Three lower bounds compared for a three-term power-law potential in three dimensions

(a) A particle in three dimensions has H = −∇² + V with V = r²/20 + r − 1/r (ħ²/2m = 1). E₀ is its lowest energy with angular momentum ℓ = 1. Bound E₀ by a solvable potential, by a factorization and by Temple's inequality.
(b) As in (a), with V = r²/20 + 2r − 1/r.

Bounds are rounded outwards (lower ones down, upper ones up), and energy variances are rounded up. Gaps, percentages and ratios of misses come from the rounded numbers as printed.

(a) Writing ψ = rYf(r), with Y a spherical harmonic, makes f a radial function in 5 dimensions, with ∇²f = f″ + 4f′/r and weight r⁴.

The Coulomb potential V₀ = −4/r has levels eₙ = −4/(n + 2)². Since
  r(V − V₀ − 18/5) = r³/20 + r² − 18r/5 + 3 = (r − 3/2)²(r/20 + 37/160) + (147/160)(r − 23/14)² ≥ 0
min–max gives E₀ ≥ −1 + 18/5 = 13/5.

For real W(r), integrating ‖f′ + Wf‖² by parts gives H = A†A + U, with A = d/dr + W and U = V + div W − W², where div W = W′ + 4W/r (it is enough to treat f that vanish near r = 0). As A†A ≥ 0, E₀ ≥ inf U, and a number lies under U if the difference can be written with no negative term. With W = br + a, U = (1/20 − b²)r² + (1 − 2ab)r + 5b − a² + (4a − 1)/r, and inf U is largest near a = 0.754 and b = 0.224. For W = r/5 + 4/5,
  div W = 1 + 16/(5r) and W² = r²/25 + 8r/25 + 16/25
  U = r²/100 + 17r/25 + 9/25 + 11/(5r)
  r(U − 17/6) = r³/100 + 17r²/25 − 371r/150 + 11/5 = (r − 2)²(r/100 + 431/4800) + (121/192)(r − 94/55)² ≥ 0
so E₀ ≥ 17/6 > 2.83.

Let E₁ be the next level in this sector. The Coulomb potential V₀ = −8/r has levels eₙ = −16/(n + 2)². Since
  r(V − V₀ − 28/5) = r³/20 + r² − 28r/5 + 7 = (r − 7/3)²(r/20 + 233/240) + (21/80)(r − 23/9)² ≥ 0
min–max gives E₁ ≥ −16/9 + 28/5 = 172/45 > 19/5. If E₁ ≥ ρ, then (H − E₀)(H − ρ) ≥ 0, so a state of mean energy η < ρ and variance σ² gives Temple's bounds η − σ²/(ρ − η) ≤ E₀ ≤ η.

For f = φ = e^(−5r/4), (H + 25/16)f = (r²/20 + r + 4/r)φ. Averaging over the normalized φ², ⟨rⁿ⁺¹⟩/⟨rⁿ⟩ = 2(n + 5)/5, so ⟨1/r²⟩ = 25/48, ⟨1/r⟩ = 5/8, ⟨r⟩ = 2, ⟨r²⟩ = 24/5, ⟨r³⟩ = 336/25 and ⟨r⁴⟩ = 5376/125. Then
  (f, (H + 25/16)f) = ⟨r²/20 + r + 4/r⟩ = 6/25 + 2 + 5/2 = 237/50
  ‖(H + 25/16)f‖² = ⟨r⁴/400 + r³/10 + r² + 2r/5 + 8 + 16/r²⟩ = 336/3125 + 168/125 + 24/5 + 4/5 + 8 + 25/3 = 219233/9375
so η = −25/16 + 237/50 = 1271/400 and σ² = 219233/9375 − (237/50)² < 0.918. Thus E₀ ≥ 1271/400 − 0.918/(19/5 − 1271/400) = 56533/33200 > 1.70.

So 2.83 ≤ E₀ ≤ 3.18, a gap of 24% of the kinetic energy (1.48). Numerically (uncertified) E₀ ≈ 3.052. On the same scale the lower bounds 2.60, 2.83 and 1.70 miss it by 31%, 15% and 91%, and the upper by 8.6%. Here the factorization comes 0.452/0.222 ≈ 2.0 times closer than the solvable potential.

(b) The Coulomb potential V₀ = −6/r has levels eₙ = −9/(n + 2)². Since
  r(V − V₀ − 103/16) = r³/20 + 2r² − 103r/16 + 5 = (r − 3/2)²(r/20 + 39/20) + (1/5)(r − 7/4)² ≥ 0
min–max gives E₀ ≥ −9/4 + 103/16 = 67/16.

With W = br + a, U = (1/20 − b²)r² + (2 − 2ab)r + 5b − a² + (4a − 1)/r, and inf U is largest near a = 1.05 and b = 0.224. For W = r/5 + 1,
  div W = 1 + 4/r and W² = r²/25 + 2r/5 + 1
  U = r²/100 + 8r/5 + 3/r
  r(U − 22/5) = r³/100 + 8r²/5 − 22r/5 + 3 = (r − 4/3)²(r/100 + 41/75) + (27/25)(r − 37/27)² ≥ 0
so E₀ ≥ 22/5 = 4.4.

The Coulomb potential V₀ = −8/r has levels eₙ = −16/(n + 2)². Since
  r(V − V₀ − 38/5) = r³/20 + 2r² − 38r/5 + 7 = (r − 2)²(r/20 + 19/20) + (5/4)(r − 8/5)² ≥ 0
min–max gives E₁ ≥ −16/9 + 38/5 = 262/45 > 29/5.

For f = (1 + 2r)φ with φ = e^(−2r), (H − 5)f = (r³/10 + 81r²/20 − 16r + 13 − 1/r)φ. Averaging over the normalized φ², ⟨rⁿ⁺¹⟩/⟨rⁿ⟩ = (n + 5)/4, so ⟨1/r²⟩ = 4/3, ⟨1/r⟩ = 1, ⟨r⟩ = 5/4, ⟨r²⟩ = 15/8, ⟨r³⟩ = 105/32, ⟨r⁴⟩ = 105/16, ⟨r⁵⟩ = 945/64 and ⟨r⁶⟩ = 4725/128. Then
  ‖f‖² = ⟨4r² + 4r + 1⟩ = 15/2 + 5 + 1 = 27/2
  (f, (H − 5)f) = ⟨r⁴/5 + 41r³/5 − 559r²/20 + 10r + 11 − 1/r⟩ = 21/16 + 861/32 − 1677/32 + 25/2 + 11 − 1 = −27/16
  ‖(H − 5)f‖² = ⟨r⁶/100 + 81r⁵/100 + 5281r⁴/400 − 127r³ + 3611r²/10 − 4241r/10 + 201 − 26/r + 1/r²⟩ = 189/512 + 15309/1280 + 110901/1280 − 13335/32 + 10833/16 − 4241/8 + 201 − 26 + 4/3 = 8483/1536
so η = 5 + (−27/16)/(27/2) = 39/8 and σ² = (8483/1536)/(27/2) − (1/8)² < 0.394. Thus E₀ ≥ 39/8 − 0.394/(29/5 − 39/8) = 32923/7400 > 4.44.

So 4.44 ≤ E₀ ≤ 4.88, a gap of 21% of the kinetic energy (2.13). Numerically (uncertified) E₀ ≈ 4.820. On the same scale the lower bounds 4.18, 4.40 and 4.44 miss it by 30%, 20% and 18%, and the upper by 2.8%. Here Temple's inequality comes 0.42/0.38 ≈ 1.1 times closer than the factorization.